Finite-size gap criteria for a 5-state chain with a matrix-product ground state

On an infinite chain with the states |0⟩, |1⟩, |2⟩, |3⟩, |4⟩, Ω has amplitudes ⋯A(s₁)A(s₂)⋯, where
A(0) = [[0,0,1], [−1,0,0], [0,1,0]]
A(1) = [[1,0,0], [0,−1,0], [0,0,1]]
A(2) = [[0,0,1], [1,0,0], [0,1,0]]
A(3) = [[1,0,0], [0,−1,0], [0,0,−1]]
A(4) = [[0,1,0], [0,0,1], [1,0,0]]
In H = Σhᵢ, each h projects 2 adjacent sites on the kernel of their density matrix in Ω. Bound the bulk gap Δ.

All bounds are rounded outwards (lower ones down, upper ones up). The percentage width comes from the printed bounds, as does the percentage after “at least”, which is rounded down.

The entries of A(s₁)A(s₂) give the 2-site states that occur in Ω:
(1,1): |04⟩ + |11⟩ + |13⟩ + |24⟩ + |31⟩ + |33⟩ − |40⟩ + |42⟩
(1,2): |00⟩ + |02⟩ + |14⟩ + |20⟩ + |22⟩ + |34⟩ − |41⟩ − |43⟩
(1,3): |01⟩ − |03⟩ + |10⟩ + |12⟩ + |21⟩ − |23⟩ + |30⟩ + |32⟩ + |44⟩
(2,1): −|01⟩ − |03⟩ + |10⟩ − |12⟩ + |21⟩ + |23⟩ + |30⟩ − |32⟩ + |44⟩
(2,2): −|04⟩ + |11⟩ + |13⟩ + |24⟩ + |31⟩ + |33⟩ + |40⟩ + |42⟩
(2,3): −|00⟩ − |02⟩ − |14⟩ + |20⟩ + |22⟩ − |34⟩ + |41⟩ − |43⟩
(3,1): −|00⟩ + |02⟩ + |14⟩ − |20⟩ + |22⟩ − |34⟩ + |41⟩ + |43⟩
(3,2): −|01⟩ − |03⟩ + |10⟩ + |12⟩ − |21⟩ − |23⟩ − |30⟩ − |32⟩ + |44⟩
(3,3): |04⟩ + |11⟩ − |13⟩ + |24⟩ − |31⟩ + |33⟩ + |40⟩ + |42⟩
They span 9 of 25 dimensions. Products of length 2 span all 3×3 matrices and 3 sites have exactly 9 zero-energy states. So on any longer stretch those differ only by their end indices, and Ω is the infinite chain's only one. The range of h is the orthogonal complement, spanned by these orthogonal vectors (squared norms in brackets):
φ₁ = |00⟩ − |34⟩ (2); φ₂ = |02⟩ − |14⟩ (2); φ₃ = |20⟩ + |43⟩ (2); φ₄ = |00⟩ + |34⟩ + 2|41⟩ (6); φ₅ = 2|00⟩ − 3|02⟩ − 3|14⟩ − 3|20⟩ + 6|22⟩ + 2|34⟩ − 2|41⟩ + 3|43⟩ (84)
φ₆ = |01⟩ − |32⟩ (2); φ₇ = |03⟩ + |10⟩ (2); φ₈ = |12⟩ + |23⟩ (2); φ₉ = |21⟩ − |30⟩ (2); φ₁₀ = |03⟩ − |10⟩ + 2|44⟩ (6); φ₁₁ = 3|01⟩ − 2|03⟩ + 2|10⟩ − 3|12⟩ − 3|21⟩ + 3|23⟩ − 3|30⟩ + 3|32⟩ + 2|44⟩ (66)
φ₁₂ = |11⟩ − |24⟩ (2); φ₁₃ = |13⟩ − |31⟩ (2); φ₁₄ = |33⟩ − |42⟩ (2); φ₁₅ = |11⟩ + |24⟩ − |33⟩ − |42⟩ (4); φ₁₆ = 4|04⟩ − |11⟩ + 2|13⟩ − |24⟩ + 2|31⟩ − |33⟩ + 4|40⟩ − |42⟩ (44)

H² is H plus anticommutators, and only those of overlapping terms can be negative. Projectors obey {h₁,h₂} ≥ −c(h₁ + h₂), where c² is the largest eigenvalue x < 1 of h₁h₂. Its distinct blocks with such an x above 0:
On the 41 states connected to |000⟩ h₁ and h₂ have ranks 26 and 26; x = 0.782
On the 42 states connected to |001⟩ h₁ and h₂ have ranks 27 and 27; x = 0.673
On the 42 states connected to |004⟩ h₁ and h₂ have ranks 27 and 27; x = 0.552
So c ≤ 0.885: H² ≥ (1 − 2c)H has coefficient −0.77 and fails.

Finite-size criteria. Let εₘ be the least nonzero level of m consecutive terms. Here ε₃ ≥ 0.1573, so for weights wⱼ the translates of (Σwⱼhⱼ)² sum to at least ε₃(Σwⱼ)²H/3, by Cauchy–Schwarz. That sum counts the products of terms n apart with weight qₙ = Σwⱼwⱼ₊ₙ. Compared with q₁H², it lacks only products of commuting terms, which are ≥ 0, and h² = h bounds its excess.
Knabe's flat weights: w = (1, 1, 1), q = (3, 2, 1), so 2H² + H ≥ (3²/3)·0.1573H, which is empty unless ε₃ > 1/3.
Gosset and Mozgunov's j(m + 1 − j): w = (3, 4, 3), q = (34, 24, 9), so 24H² + 10H ≥ (10²/3)·0.1573H, which is empty unless ε₃ > 3/10.

The transfer map E(X) = ΣA(s)XA(s)ᵀ is [[2,1,2], [2,2,1], [1,2,2]] on X₁₁,X₂₂,X₃₃ and [[−2,1,0], [0,0,1], [1,2,0]] on X₁₂,X₂₃,X₃₁ (likewise transposed). From (x − 5)(x² − x + 1)(x³ + 2x² − 2x − 5)² = 0 its top eigenvalue is λ = 5, with left eigenvector L = diag(1, 1, 1) and right R = diag(1, 1, 1). The next in modulus is 1.819e^(±0.92πi), so the correlation length is 0.989.

Upper bound. Superpose, with phases zˣ = e^(ikx), the states in which site x has B in place of A, where B(0) = 2e₂₃, B(1) = 2e₂₁, B(2) = 3e₂₃ − e₃₁, B(3) = 2e₂₁, B(4) = 2e₂₂ in matrix units eᵢⱼ. A term of H feels only the copies with B under it, and each φ with N ≠ 0 contributes:
φ | N = ⟨φ|BA + zAB⟩ | tr(N†LNR)/‖φ‖²
φ₁ | 2ze₂₂ + 2ze₃₃ | 4
φ₂ | −ze₁₁ + 2ze₂₂ + 3ze₃₃ | 7
φ₃ | 2ze₁₁ + e₂₂ + (−1+2z)e₃₃ | 5 − 2 cos k
φ₄ | 4ze₁₁ − 2ze₂₂ + 2ze₃₃ | 4
φ₅ | −ze₁₁ + (3+2z)e₂₂ + (−3+7z)e₃₃ | 6/7 − (5/14) cos k
φ₆ | 3ze₂₃ + ze₃₁ | 5
φ₇ | −2ze₂₃ + 2ze₃₁ | 4
φ₈ | (−1−3z)e₂₃ + (−1+z)e₃₁ | 6 + 2 cos k
φ₉ | (1+2z)e₂₃ + (−1+2z)e₃₁ | 5
φ₁₀ | 4ze₁₂ + 2ze₂₃ + 2ze₃₁ | 4
φ₁₁ | 4ze₁₂ + (−6+2z)e₂₃ + 8ze₃₁ | 20/11 − (4/11) cos k
φ₁₂ | (−1−2z)e₂₁ + (1−2z)e₃₂ | 5
φ₁₄ | −3ze₁₃ − ze₂₁ | 5
φ₁₅ | −3ze₁₃ + (1+z)e₂₁ + (−1+2z)e₃₂ | 4 − (1/2) cos k
φ₁₆ | 5ze₁₃ + (−1−3z)e₂₁ + (1+6z)e₃₂ | 18/11 + (9/22) cos k
The sum 4798/77 − (125/154) cos k, over λ²tr(LR) = 75, is the energy per site: 0.8416 at k = π. Copies 0,1,2,3 sites apart overlap by 26/15, −19/25, 124/375, −47/375, and the Fourier sum of all overlaps is the squared norm per site, 2258/525. So Δ ≤ 0.196. The single mode Σₓe^(ikx)(Oₓ − ⟨O⟩)Ω with O = |2⟩⟨4| and k = 0 gives 0.795. Optimizing B on 1, 2, 3 sites (36, 180, 900 parameters, 5 s) gives Δ ≤ 0.189, 0.154, 0.152 at k = π.

The lower bounds from each length follow, but no length makes a finite-size criterion positive. A semidefinite program also finds a γ for which H² − γH splits into positive m-term pieces and positive distant products, so Δ ≥ γ.
m | largest matrix | εₘ ≥ | unknowns in the program | γ | seconds
2 | 42 | 0.1154 | 51 | fails (≈ −0.49) | 0.04
3 | 209 | 0.1573 | 2301 | 0.104 | 4

So 0.104 ≤ Δ ≤ 0.152, a width of 32% of the upper bound. The level ε₃ exceeds Δ by at least 3.4%.